Bounds on the magnetization curve of the spin-1/2 Heisenberg antiferromagnet on the J₁–J₂ square lattice, J = (1, 1/4)

Spins 1/2 sit on the infinite J₁–J₂ square lattice. Its 2D cell has one site (A), and A(1,0) is A shifted by (1,0) cells. Each cell's four bonds form two symmetry classes:
class 1, J₁ = 1: A–A(1,0), A–A(0,1) (first neighbours, making a connected net)
class 2, J₂ = 1/4: A–A(1,1), A–A(1,−1) (second neighbours, making separate nets)
H = Σ J Sᵢ·Sⱼ − h Σ Sᶻᵢ counts each bond once, with ħ = 1. Bound the ground-state energy per site e at every h ≥ 0, and the field h* at which all spins become polarized.

Decimal bounds and ranges are rounded outwards (lower ends down, upper ends up). Gaps come from the rounded bounds.

Let c₁, c₂ be the mean of ⟨S·S⟩ over each class, and m that of ⟨Sᶻ⟩. Then e = 2c₁ + (1/2)c₂ − hm. A piece with total spin T has Tᶻ ≤ T, so any rising line under its levels, plotted against T, is an operator inequality in Tᶻ. Averaged over the piece's symmetry copies, it holds for these means in any state. S₁, S₂, … are a piece's spins as listed, and a sum of spins shares its letter with its quantum number.

The bond A–A(1,0) has levels −3/4, 1/4 at T = 0, 1, so c₁ ≥ max[−3/4, 2m − 3/4].
The bond A–A(1,1) likewise gives c₂ ≥ max[−3/4, 2m − 3/4].
(a) On the triangle {A, A(1,0), A(0,−1)}, T = S₁+S₂+S₃ gives S₁·S₂ + S₁·S₃ + S₂·S₃ = (1/2)T(T+1) − 9/8. Its lowest level for each T is −3/4, 3/4 at T = 1/2, 3/2, and Tᶻ averages to 3m. So
  2c₁ + c₂ ≥ max[−3/4, (9/2)m − 3/2].
(b) On the bow tie {A, A(1,0), A(0,−1), A(−1,0), A(0,1)}, K = S₂+S₃, L = S₄+S₅, M = K+L and T = S₁+M give 2S₁·M + S₄·S₅ + S₂·S₃ = T(T+1) − M(M+1) + (1/2)L(L+1) + (1/2)K(K+1) − 9/4. Its lowest level for each T is −5/2, −5/2, 5/2 at T = 1/2, 3/2, 5/2, and Tᶻ averages to 5m. So
  8c₁ + 2c₂ ≥ max[−5/2, 25m − 10].

Minimizing e under these, with c₁ ≤ 1/4, c₂ ≤ 1/4 and |m| ≤ 1/2, gives a broken line:
h | optimal c₁, c₂ | optimal m | e ≥
0 to 17/4 | −23/68, 7/68 | 7/34 | −5/8 − (7/34)h
above 17/4 | 1/4, 1/4 | 1/2 | 5/8 − (1/2)h
As e is concave in h, and its slope is at least −1/2, only the corners need proof, each by a positive combination of the inequalities:
  h = 0: e = (1/2)(4c₁ + c₂) ≥ −5/8
  h = 17/4: e = (c₁ − 2m) + (1/4)(4c₁ + 2c₂ − 9m) ≥ −3/4 − 3/4 = −3/2

Trial states give upper bounds. In the cone state the spins have an azimuth advancing by 180° and 180° per cell along the axes, and one polar angle θ. So e ≤ −(3/8) sin²θ + (5/8) cos²θ − (1/2)h cos θ, which is least at cos θ = (1/4)h, up to 1.
State 1 has all spins up: c₁ = 1/4, c₂ = 1/4 and m = 1/2, so e ≤ 5/8 − (1/2)h.

The pieces are added one at a time below. Gaps are relative to 0.375, the size of the trial energy at h = 0. The last column is what the inequalities allow once e is at most the trial energy, before that is rounded.
h | e ≥ from bonds | with (a) | with (b) | e ≤ | gap | m over its saturated value
0 | −1.875 | −0.875 | −0.625 | −0.375 (cone) | 67% | ≤ 0.53
1 | −1.875 | −1.000 | −0.831 | −0.437 (cone) | 105% | ≤ 0.66
2 | −1.875 | −1.125 | −1.037 | −0.625 (cone) | 110% | ≤ 0.78
3 | −1.875 | −1.292 | −1.243 | −0.937 (cone) | 82% | 0.20 to 0.90
4 | −1.875 | −1.459 | −1.449 | −1.375 (state 1) | 20% | 0.37 to 1.00

Above h = 17/4 the lower bound equals the polarized state's energy, so h* ≤ 17/4. The cone is lower than that state up to h = 4. So 4.000 ≤ h* ≤ 4.250.